The best shape of cluster for the t–J model on the honeycomb lattice at n = 1/4

Spin-½ electrons move on an infinite two-dimensional lattice with sites A and B in each cell, and the operators c are projected so that no site is doubly occupied. Each cell's bonds, with the far end's cell offset in brackets, are A–B, B–A(1,0), B–A(0,1). Each site has three bonds.

  H = Σ_bonds [−t T_ij + J(S_i·S_j − (1/4) n_i n_j)],

with T_ij = Σ_σ (c†_iσ c_jσ + h.c.), n_i = n_i↑ + n_i↓ and S_i the spin at i. Here t = 1 and J = 0.4. There are n = 1/4 electrons per site, or 1/2 per cell, and e is the ground-state energy per site.

Which of these clusters of six sites gives the highest lower bound on e? Sites are named by position, so B10 is site B of cell (1,0).
  (a) A00 B00 A01 B01 B10 A11
  (b) A00 B00 A01 B01 A10 A11
  (c) A00 B00 A01 B01 A10 B10
  (d) A01 B01 A02 B10 A11 B11
  (e) B00 A01 B01 A10 B10 A11

Bounds are rounded outwards (lower ones down, upper ones up). Gaps come from the printed numbers.

Averaging a ground state over the lattice's symmetries keeps its energy and gives equivalent terms equal means. All sites are equivalent. So if a cluster operator h has the same total coefficient, for each type of term, as one cell of H − μ Σ n_i, then 2e − 0.5μ = ⟨h⟩, which is at least the lowest level λ of h over all sectors of particle number and Sᶻ. Each bound has its own best μ, and a cluster's means refer to a mixture of the lowest states of h with the right density. A cell has three bonds, so with the sites numbered as listed, equal weights are:
cluster | bonds | shape | weight of a bond | of a site
(a) | 12 23 34 46 56 | path | 3/5 | 1/3
(b) | 12 23 25 34 46 | tree | 3/5 | 1/3
(c) | 12 23 25 34 56 | tree | 3/5 | 1/3
(d) | 12 23 25 45 56 | tree | 3/5 | 1/3
(e) | 12 14 23 36 45 56 | 6-ring | 1/2 | 1/3

Upper bounds come from trial states. Uncorrelated sites, filled at random, have energy −3/320. A Fermi sea with one fixed spin direction on each site (a net spin of 0.12 per site) gives e ≤ −0.5465. Separate strips holding 11/12 of the bonds, in matrix-product states of bond dimension 120, give e ≤ −0.5564. A gap is the distance from a lower bound to −0.5564, relative to the energy −3/320 + 0.5564 ≈ 0.5470 gained over the uncorrelated sites.

Each bound is at its best μ. N lists the particle numbers in one optimal mixture, with uncertified probabilities.
cluster | equal weights | optimized weights | gap | N | seconds
(a) | −0.7363 | −0.7017 | 27% | 1 (0.50), 2 (0.50) | <0.1
(b) | −0.7600 | −0.6936 | 25% | 1 (0.50), 2 (0.50) | <0.1
(c) | −0.7526 | −0.6905 | 25% | 1 (0.50), 2 (0.50) | <0.1
(d) | −0.7758 | −0.6857 | 24% | 1 (0.50), 2 (0.50) | <0.1
(e) | −0.6922 | −0.6922 | 25% | 1 (0.50), 2 (0.50) | <0.1

Cluster (d) is best after optimization, while with equal weights (e) is best. More bonds do not settle it: (e) has 6, against 5 in (d). Reweighting helps (d) most, by 0.0901.

The weights of (a), at μ = −2.31, round to
  h = −0.73(T_12 + T_56)/2 − 1.42(T_23 + T_46)/2 − 0.85 T_34 + 0.4(S_1·S_2 + S_5·S_6)/2 + 0.52(S_2·S_3 + S_4·S_6)/2 + 0.28 S_3·S_4 − 0.02(n_1 n_2 + n_5 n_6)/2 − 0.16(n_2 n_3 + n_4 n_6)/2 − 0.12 n_3 n_4 + 0.52(n_1 + n_5)/2 + 1.66(n_2 + n_6)/2 + 2.44(n_3 + n_4)/2.
With 0, 1, 2, … electrons the lowest levels are about 0.00, −0.248, −0.248, −0.01, 0.56, 1.76, 3.74. The proved minimum gives e ≥ [−0.2485 − 2.31 × 0.5]/2 ≥ −0.7018. A separate certificate, not shown, has less rounded coefficients, and its own minimum over all particle numbers gives −0.7017.

The weights of (c), at μ = −2.18, round to
  h = −0.23 T_12 − 1.77(T_23 + T_25)/2 − (T_34 + T_56)/2 − 0.21 S_1·S_2 + 0.77(S_2·S_3 + S_2·S_5)/2 + 0.64(S_3·S_4 + S_5·S_6)/2 + 0.54 n_1 n_2 − 0.51(n_2 n_3 + n_2 n_5)/2 − 0.33(n_3 n_4 + n_5 n_6)/2 + 1.5 n_2 + 2.13(n_3 + n_5)/2 + 0.73(n_4 + n_6)/2.
The levels are about 0.00, −0.290, −0.291, −0.13, 0.33, 1.17, 3.36. The proved minimum gives e ≥ [−0.2914 − 2.18 × 0.5]/2 = −0.6907. A separate certificate with less rounded coefficients gives −0.6905.

For (d), at μ = −2.13, h is the sum over rows of the coefficient times the average of the operators.
operators | equal share | mean at equal shares (uncertified) | optimized coefficient, rounded
T_ij, total −3:
  T_12, T_23, T_45, T_56 | 4/5 | 0.49 | −1.53
  T_25 | 1/5 | 0.55 | −1.47
S_i·S_j, total 1.2:
  S_1·S_2, S_2·S_3, S_4·S_5, S_5·S_6 | 4/5 | −0.01 | 0.22
  S_2·S_5 | 1/5 | −0.09 | 0.98
n_i n_j, total −0.3:
  n_1 n_2, n_2 n_3, n_4 n_5, n_5 n_6 | 4/5 | 0.01 | 0.75
  n_2 n_5 | 1/5 | 0.12 | −1.05
n_i, total 4.26:
  n_1, n_3, n_4, n_6 | 2/3 | 0.16 | 0.73
  n_2, n_5 | 1/3 | 0.43 | 3.53
The levels are about 0.00, −0.305, −0.307, −0.06, 0.21, 1.20, 3.22. The proved minimum gives e ≥ [−0.3074 − 2.13 × 0.5]/2 = −0.6862. A separate certificate with less rounded coefficients gives −0.6857. Equal weights let ⟨n_2⟩ exceed ⟨n_1⟩ by 0.27, and the optimum brings both to about 0.25.

The gap 0.1293 of (d) splits among the terms of H by the difference of their uncertified means:
term | coefficient per site | mean in the bound | in the best trial state | part of the gap
T_ij | −1.5 | 0.44871 | 0.36374 | 0.127
S_i·S_j | 0.6 | −0.01568 | −0.01044 | 0.003
n_i n_j | −0.15 | 0.02090 | 0.03060 | −0.001

Two shapes can share H, each adding its own λ. Pairing (d) with (a), (b), (c) or (e) gains nothing at this precision.

Result: −0.6857 ≤ e ≤ −0.5564, a gap of 24%. The lower bound comes from the separate certificate for cluster (d). The best mean-field energy found, −0.5465, is too high by 0.0099 to 0.1392.

With J set to zero, the optimized bounds become (a) −0.6957, (b) −0.6862, (c) −0.6818, (d) −0.6751 and (e) −0.6831, so the lead is unchanged.